Is the CCSD density matrix that of any state? HMgOH with Mg–O at 3.5 Å, (8e, 9o)

The model geometry is linear, with these bond lengths in Å: Mg–O 1.76; O–H1 0.95; Mg–H2 1.69. From there Mg–O is set to 3.5 Å, the pieces moving rigidly. H is the Coulomb Hamiltonian of 8 electrons in the 9 natural orbitals of a ¹A₁ CASSCF/cc-pVDZ solution, with 7 inner orbitals (5 a₁, 1 b₁, 1 b₂) kept full. This finite model is defined by its integrals in double precision, and its lower bounds say nothing about the continuum.

Orbitals (C2v labels; main atomic weights; outer means beyond the valence shells):
1 (b₁), 2 (b₂): O 2pπ
3 (a₁): σ(O–H1); O 2p 68%, H1 1s 28%
4 (a₁): σ(Mg–H2); H2 1s 65%, Mg 3s 30%
5 (a₁): σ*(Mg–H2); Mg 3s 55%, H2 1s 34%
6 (a₁): σ*(O–H1); H1 1s 49%, O 2p 25%, non-valence 12%
7 (b₁), 8 (b₂): outer O pπ
9 (a₁): outer σ

The determinant Φ with occupations |222200000⟩ lies at −275.4386 hartree. E is H's lowest singlet eigenvalue, in millihartree (mEh) from there, and −E will be called the correlation energy. Which positivity conditions do the CCSD moments break, and does that take the CCSD energy below E?

Energy bounds are rounded outwards (lower ones down, upper ones up), and the Hartree–Fock, MP2, CCSD and CCSD(T) energies towards E. The bounds' gaps, and the percentages that follow, come from the printed numbers.

⟨H⟩ is linear in the one- and two-electron density matrices (the moments), so its minimum under conditions that every state obeys is a lower bound, here certified in interval arithmetic. The minimizing moments are called the optimum. With annihilators a, occupations n = a†a and their total N, ⟨B†B⟩ ≥ 0 for any linear combination B of monomials aa (D), a†a† (Q) or a†a (G). For aaa (T1) or a†aa (T2), the three-electron terms cancel in ⟨B†B + BB†⟩ ≥ 0. The moments are spin-invariant, and obey the sum rules ⟨X(N − 8)⟩ = ⟨XS_z⟩ = 0 for X = 1 or a†a.

Full CI (1,436 ¹A₁ functions) gives a state Ψ with the leading weights |222200000⟩ 0.940, |222020000⟩ 0.023, |112200110⟩ 0.0064, |220202000⟩ 0.0061, |121201100⟩ 0.0050, |211201010⟩ 0.0050. Ψ proves E ≤ −117.173 and is numerically exact, so a lower bound's gap to that is its own slack. MP2, CCSD (iterated from the CISD amplitudes) and CCSD(T) are floating-point values for the same H, on the restricted Hartree–Fock solution that Φ relaxes to. Its HOMO–LUMO gap is 0.46 hartree. In mEh from Φ, it lies at −0.138, MP2 at −106.921, CCSD at −116.454 and CCSD(T) at −116.706.

The CCSD moments are symmetrized matrix elements between its left (Λ) and right states. They obey the sum rules and give its energy, but since the two states differ, squares need not be positive. Like the optima, they are uncertified. In this selection, n with no arrow counts both spins, and S is an orbital's spin.
rounded mean of | Ψ | CCSD | DQG+T1+T2 | DQG
n₁, n₂ | 1.978 | 1.979 | 1.978 | 1.972
n₃ | 1.970 | 1.971 | 1.970 | 1.970
n₄ | 1.951 | 1.951 | 1.951 | 1.950
n₅ | 0.050 | 0.049 | 0.050 | 0.055
n₆ | 0.026 | 0.025 | 0.026 | 0.027
n₇, n₈ | 0.021 | 0.021 | 0.022 | 0.023
n₉ | 0.005 | 0.005 | 0.005 | 0.008
a†₅↑a†₅↓a₄↓a₄↑ | −0.154 | −0.153 | −0.154 | −0.154
a†₆↑a†₆↓a₃↓a₃↑ | −0.080 | −0.079 | −0.080 | −0.085
a†₇↑a†₇↓a₁↓a₁↑ | −0.064 | −0.063 | −0.064 | −0.070
S₁·S₇ | −0.009 | −0.009 | −0.009 | −0.009
S₃·S₆ | −0.007 | −0.007 | −0.007 | −0.007

An eigenvalue is the least value of a condition's mean square over B with coefficients of norm 1. For the CCSD moments:
condition | eigenvalue | its operator B
D | −0.00006 | 0.64 a₆↓a₆↑ − 0.53 a₇↓a₇↑ − 0.53 a₈↓a₈↑ + 0.10 a₉↓a₉↑ + …
Q | −0.00005 | 0.71 a†₁↑a†₁↓ − 0.71 a†₂↑a†₂↓ + …
G | −0.00006 | 0.46 a†₃↑a₆↑ − 0.46 a†₃↓a₆↓ − 0.37 a†₁↑a₇↑ + 0.37 a†₁↓a₇↓ + 0.37 a†₂↑a₈↑ + …
T1 | −0.00002 | 0.89 a₉↑a₃↓a₃↑ − 0.25 a₆↑a₃↓a₃↑ − 0.21 a₉↑a₁↓a₁↑ − 0.21 a₉↑a₂↓a₂↑ + 0.11 a₇↑a₃↓a₁↑ + …
T2 | −0.00007 | 0.47 n₅↑a₄↑ + 0.47 n₅↓a₄↑ − 0.36 n₄↓a₄↑ − 0.21 a†₄↓a₅↓a₅↑ + 0.21 n₆↑a₃↑ + …

CCSD violates D, for example on orbitals 1, 2 [O 2pπ] and 7, 8 [outer O pπ]. Take B₁ = a₂↑a₁↑ and B₂ = a₈↑a₇↑.
rounded mean of | Ψ | CCSD
B₁†B₁ = n₁↑n₂↑ | 0.97952 | 0.97981
B₂†B₂ = n₇↑n₈↑ | 0.00145 | 0.00121
B₁†B₂ = a†₁↑a†₂↑a₈↑a₇↑ | 0.03543 | 0.03495
In the last column the cross term's size exceeds the Cauchy–Schwarz limit √(0.97981×0.00121) = 0.03443. For B = B₁ − 26B₂, ⟨B†B⟩ = 0.97981 + 676×0.00121 − 52×0.03495 = −0.01963, against 0.11736 in Ψ.

CCSD violates Q, for example on orbitals 1, 2 [O 2pπ] and 7, 8 [outer O pπ]. Take B₁ = a†₇↑a†₈↑ and B₂ = a†₁↑a†₂↑.
rounded mean of | Ψ | CCSD
B₁†B₁ = (1−n₇↑)(1−n₈↑) = 1 − n₇↑ − n₈↑ + n₇↑n₈↑ | 0.98013 | 0.98041
B₂†B₂ = (1−n₁↑)(1−n₂↑) = 1 − n₁↑ − n₂↑ + n₁↑n₂↑ | 0.00146 | 0.00121
B₁†B₂ = a₈↑a₇↑a†₁↑a†₂↑ = a†₁↑a†₂↑a₈↑a₇↑ | 0.03543 | 0.03495
In the last column the cross term's size exceeds the Cauchy–Schwarz limit √(0.98041×0.00121) = 0.03444. For B = B₁ − 26B₂, ⟨B†B⟩ = 0.98041 + 676×0.00121 − 52×0.03495 = −0.01903, against 0.12473 in Ψ.

CCSD violates G, for example on orbitals 1, 2 [O 2pπ] and 7, 8 [outer O pπ]. Take B₁ = a†₇↑a₂↓, B₂ = a†₈↑a₁↓ and B₃ = a†₁↑a₈↓.
rounded mean of | Ψ | CCSD
B₁†B₁ = n₂↓(1−n₇↑) = n₂↓ − n₂↓n₇↑ | 0.98070 | 0.98100
B₂†B₂ = n₁↓(1−n₈↑) = n₁↓ − n₁↓n₈↑ | 0.98070 | 0.98100
B₃†B₃ = (1−n₁↑)n₈↓ = n₈↓ − n₁↑n₈↓ | 0.00233 | 0.00209
B₁†B₂ = a†₂↓a₇↑a†₈↑a₁↓ = −a†₂↓a†₈↑a₇↑a₁↓ | −0.00069 | −0.00070
B₁†B₃ = a†₂↓a₇↑a†₁↑a₈↓ = −a†₁↑a†₂↓a₈↓a₇↑ | −0.04564 | −0.04517
B₂†B₃ = a†₁↓a₈↑a†₁↑a₈↓ = −a†₁↑a†₁↓a₈↓a₈↑ | 0.00768 | 0.00767
For B = 4B₁ − B₂ + 85B₃, the last column gives ⟨B†B⟩ = 16×0.98100 + 0.98100 + 7225×0.00209 + 8×0.00070 − 680×0.04517 − 170×0.00767 = −0.23665, against 1.17087 in Ψ.

The lower bounds L are:
conditions | L | gap over −E | seconds
DQ | −1004.039 | 757% | 0.3
DQG | −122.104 | 4.2% | 0.4
DQG+T1 | −119.569 | 2.0% | 1.1
DQG+T1+T2 | −117.410 | 0.20% | 6.4
Each comes with an identity ⟨H⟩ − L = a sum of squares, which holds for any moments that obey the sum rules. Split by condition, the certificates found give, in mEh:
certificate | moments | D | Q | G | T1 | T2 | rounding | ⟨H⟩ − L
DQ | Ψ | 467.697 | 419.168 | – | – | – | 0.001 | 886.866
DQ | CCSD | 467.624 | 419.962 | – | – | – | −0.001 | 887.585
DQG | Ψ | 1.176 | 0.315 | 3.439 | – | – | 0.001 | 4.931
DQG | CCSD | 1.121 | 0.181 | 4.348 | – | – | 0.000 | 5.650
DQG+T1 | Ψ | 0.160 | 0.051 | 1.579 | 0.605 | – | 0.001 | 2.396
DQG+T1 | CCSD | 0.082 | 0.027 | 2.431 | 0.575 | – | 0.000 | 3.115
DQG+T1+T2 | Ψ | 0.002 | 0.000 | 0.079 | 0.001 | 0.154 | 0.001 | 0.237
DQG+T1+T2 | CCSD | 0.001 | 0.000 | 0.317 | 0.001 | 0.637 | 0.000 | 0.956

CCSD is at least 0.719 mEh above E (about 0.61% of −E), although no state has its moments. CCSD(T) is at least 0.467 mEh above E (about 0.40% of −E). MP2 is at least 10.252 mEh above E (about 8.7% of −E).